Lowest level of a polyomino of 14 squares with repulsive and attractive walls

· A B C · ·
· D E F G ·
H I J K L M
· · N · · ·

In the union of these 14 unit squares, a particle has the energy ∫|∇ψ|² + ∮αψ², so that ∂ψ/∂n + αψ = 0 on the boundary. Here α = −2 along the top of M; and α = 0.5 on every other wall. Bound the lowest eigenvalue λ, in the continuum, and decide its sign. How does λ respond to a change of one wall?

Bounds are rounded outwards (lower ones down, upper ones up). Gaps come from the printed numbers.

A constant ψ gives λ ≤ (0.5×19 − 2×1)/14 = 15/28. Along a straight run of squares, the energy per unit probability is at least the lowest level of an interval with the same length and end coefficients.

direction | runs | length | α at the ends | level ≥
along x | ABC | 3 | 0.5, 0.5 | 0.264
along x | DEFG | 4 | 0.5, 0.5 | 0.185
along x | HIJKLM | 6 | 0.5, 0.5 | 0.108
along x | N | 1 | 0.5, 0.5 | 0.921
along y | ADI, CFK | 3 | 0.5, 0.5 | 0.264
along y | BEJN | 4 | 0.5, 0.5 | 0.185
along y | GL | 2 | 0.5, 0.5 | 0.426
along y | H | 1 | 0.5, 0.5 | 0.921
along y | M | 1 | −2, 0.5 | −4.168

No square's two runs are cheaper than M's, so slicing gives λ ≥ −4.06.

From above, try a piecewise bilinear ψ with these corner values:

 ·  0  0  0  0  ·  ·
 ·  0  0  0  1  1  ·
 0  0  0  0  1  6 17
 0  0  0  0  1  4  3
 ·  ·  0  0  ·  ·  ·

Summed over A to N, ∫|∇ψ|² = (0 + 0 + 4 + 0 + 0 + 6 + 100 + 0 + 0 + 0 + 6 + 106 + 678 + 0)/6 = 150 and ∫ψ² = (0 + 0 + 4 + 0 + 0 + 12 + 226 + 0 + 0 + 0 + 12 + 376 + 2328 + 0)/36 = 493/6. The integral of ψ² is 427/3 where α = −2 and 455/3 where α = 0.5. So λ ≤ −353/493 ≤ −0.7160.

Hersch's method gives each shared edge its own number p, and adds p∫ψ² over that edge to the energy on one side and −p∫ψ² on the other, which changes nothing in total. Each square then separates into intervals with these Robin coefficients at their ends (α at walls), and λ is at least the lowest square's level. The table gives each interval's two coefficients and its ground state, with rounded constants and coordinates measured within the square, and adds up the exact levels, each rounded down.

square | x ends: ground state | y ends: ground state | level ≥
A | (0.5, −1.4): cosh(1.47x + 0.35) | (−0.4, 0.5): sinh(0.311(1−y) + 0.73) | −2.174 − 0.097 = −2.271
B | (1.4, −1.4): exp(1.4x) | (−0.6, 0.5): cosh(0.643(1−y) + 1.0) | −1.960 − 0.414 = −2.374
C | (1.4, 0.5): cos(1.23x − 0.85) | (−1.9, 0.5): cosh(1.95(1−y) + 0.26) | 1.521 − 3.789 = −2.268
D | (0.5, −1.6): cosh(1.66x + 0.31) | (0.2, 0.4): cos(0.750y − 0.26) | −2.766 + 0.562 = −2.204
E | (1.6, −1.5): sinh(1.49x + 1.7) | (−0.3, 0.6): sin(0.330(1−y) + 0.50) | −2.235 + 0.109 = −2.126
F | (1.5, −1.7): cosh(1.71x + 1.4) | (−0.3, 1.9): sin(0.813(1−y) + 0.40) | −2.915 + 0.660 = −2.255
G | (1.7, 0.5): cos(1.29x − 0.92) | (−1.9, 0.5): cosh(1.95(1−y) + 0.26) | 1.666 − 3.789 = −2.123
H | (0.5, −1.7): cosh(1.76x + 0.29) | (0.5, 0.5): cos(0.960y − 0.48) | −3.089 + 0.921 = −2.168
I | (1.7, −1.6): sinh(1.60x + 1.7) | (0.5, −0.2): cos(0.426y − 0.86) | −2.547 + 0.181 = −2.366
J | (1.6, −1.9): cosh(1.91x + 1.2) | (1.7, 0.3): cos(1.20y − 0.96) | −3.639 + 1.441 = −2.198
K | (1.9, −1.7): sinh(1.69x + 1.4) | (0.5, 0.3): cos(0.861y − 0.53) | −2.868 + 0.741 = −2.127
L | (1.7, −2): cosh(2.01x + 1.2) | (0.5, 1.9): cos(1.32y − 0.36) | −4.024 + 1.751 = −2.273
M | (2, 0.5): cos(1.34x − 0.98) | (0.5, −2): cosh(2.04y + 0.25) | 1.791 − 4.168 = −2.377
N | (0.5, 0.5): cos(0.960x − 0.48) | (0.5, −1.7): cosh(1.76y + 0.29) | 0.921 − 3.089 = −2.168

Hence λ ≥ −2.377, set by M. Subdividing tightens this. Each row below uses the optimal p on its grid for the lower bound, and Rayleigh–Ritz with piecewise biquadratic functions for the upper one. The best trial state's kinetic energy is 4.02. Graded parts grow as 1:3:5:… from both ends.

parts per side | numbers p | functions | lower | upper | gap/kinetic energy | time
1 | 18 | 77 | −2.364 | −1.937 | 11% | 6 ms
2 equal | 92 | 265 | −2.229 | −2.047 | 4.5% | 10 ms
4 graded | 408 | 977 | −2.135 | −2.086 | 1.2% | 30 ms
8 graded | 1712 | 3745 | −2.107 | −2.093 | 0.35% | 0.1 s
16 graded | 7008 | 14657 | −2.0982 | −2.0948 | 0.085% | 0.8 s

The attraction pulls λ below zero, which the bilinear trial state is the first to prove.

With a single wall changed, the same two methods give these enclosures of λ, for seven of the 14 walls.

wall | α | lower | upper
top of M | −2 → 0 | 0.4970 | 0.4971
right of N | 0.5 → 0 | −2.101 | −2.094
top of H | 0.5 → 0 | −2.101 | −2.094
right of G | 0.5 → 0 | −2.125 | −2.118
top of ABC | 0.5 → 0 | −2.101 | −2.094
right of M | 0.5 → 0 | −2.735 | −2.730
left of H | 0.5 → 0 | −2.101 | −2.094